Spectral gap of a quantum graph with eight vertices and 14 wires

The wires are BD, GH of length 1; AC, AD, AE, BC, FG of length 2; BE, CE, CF of length 3; AB, BH, DG, FH of length 4. The Hamiltonian is −d²/dx², with ψ continuous and outgoing slopes that add up to zero at each vertex, so λ₁ = 0. Bound the gap λ₂. How far does it rise when two vertices are merged?

Bounds are rounded outwards (lower ones down, upper ones up). Percentages and ratios come from the printed bounds.

No single cut disconnects the graph, so rearrangement compares it with a ring of the same length 37: λ₂ ≥ 4π²/1369 ≥ 0.0288.

From above, take ψ linear on each wire, with A = −7, B = −4, C = −4, D = −3, E = −8, F = 10, G = 11, H = 11.

wire | ℓ | ∫ψ′² | ∫ψ | ∫ψ²
AB | 4 | 9/4 | −22 | 124
AC | 2 | 9/2 | −11 | 62
AD | 2 | 8 | −10 | 158/3
AE | 2 | 1/2 | −15 | 338/3
BC | 2 | 0 | −8 | 32
BD | 1 | 1 | −7/2 | 37/3
BE | 3 | 16/3 | −18 | 112
BH | 4 | 225/4 | 14 | 124
CE | 3 | 16/3 | −18 | 112
CF | 3 | 196/3 | 9 | 76
DG | 4 | 49 | 16 | 388/3
FG | 2 | 1/2 | 21 | 662/3
FH | 4 | 1/4 | 42 | 1324/3
GH | 1 | 0 | 11 | 121
all | 37 | 793/4 | 15/2 | 1732

With its mean removed, λ₂ ≤ (793/4)/(1732 − (15/2)²/37) = 29341/256111 ≤ 0.1146.

On all such functions, ∫ψ′² − 0.114∫ψ² has the diagonal (1.37, 1.801, 1.287, 1.484, 0.8627, 0.7413, 1.484, 1.158) and the off-diagonals −1.019 for ℓ = 1, −0.538 for ℓ = 2, −0.3903 for ℓ = 3 and −0.326 for ℓ = 4. Of its pivots 1.37, 1.72, 0.818, −0.014, 102, 0.734, 1.18, 0.0043, one is negative, so these functions' gap exceeds 0.114. The rest of a general ψ vanishes at the vertices, adds its energy without a cross term, and costs at least π²/16. By Cauchy–Schwarz, 1/λ₂ ≤ 1/0.114 + 16/π², so λ₂ ≥ 0.09621. Dividing the wires into equal elements, the same two arguments give:

length | nodes | lower | upper | width/upper | time
1 | 31 | 0.1045 | 0.1058 | 1.2% | 2 ms
1/2 | 68 | 0.10474 | 0.10503 | 0.28% | 5 ms
1/4 | 142 | 0.104785 | 0.104855 | 0.067% | 20 ms
1/8 | 290 | 0.104794 | 0.104812 | 0.017% | 70 ms

On a wire of length ℓ, a solution of energy k² is fixed by its end values, which allows an exact count. The number of levels below k² is Σ⌊kℓ/π⌋ plus the number of negative Gaussian pivots of the vertex matrix with diagonal Σ cot kℓ and off-diagonals −1/sin kℓ.

Here every kℓ is below π, so only the pivots count.

k | pivots, A to H | count
0.32372 | 4.25, 5.30, 2.56, −0.045, 306, 2.27, 3.66, 0.00017 | 1
0.32373 | 4.25, 5.30, 2.56, −0.045, 303, 2.27, 3.66, −0.00019 | 2

The count alone gives 0.1047946 ≤ λ₂ ≤ 0.1048012, and its lower bound is 3.6 times the first one.

Merging is one constraint, so the new gap lies between λ₂ and λ₃. The same count gives λ₃ ≤ 0.2761, and is repeated for seven of the 28 pairs, starting where the trial ψ differs most.

merged | trial ψ at its vertices | new λ₂ ≥ | new λ₂ ≤ | change of midpoint
E with G | −8, 11 | 0.20346 | 0.20347 | +94%
E with F | −8, 10 | 0.20528 | 0.20529 | +96%
C with G | −4, 11 | 0.16903 | 0.16904 | +61%
D with G | −3, 11 | 0.17435 | 0.17436 | +66%
A with D | −7, −3 | 0.11143 | 0.11144 | +6.3%
A with C | −7, −4 | 0.10852 | 0.10854 | +3.6%
F with G | 10, 11 | 0.10481 | 0.10482 | +0.02%

Among these, the largest rise is 96%, for E with F.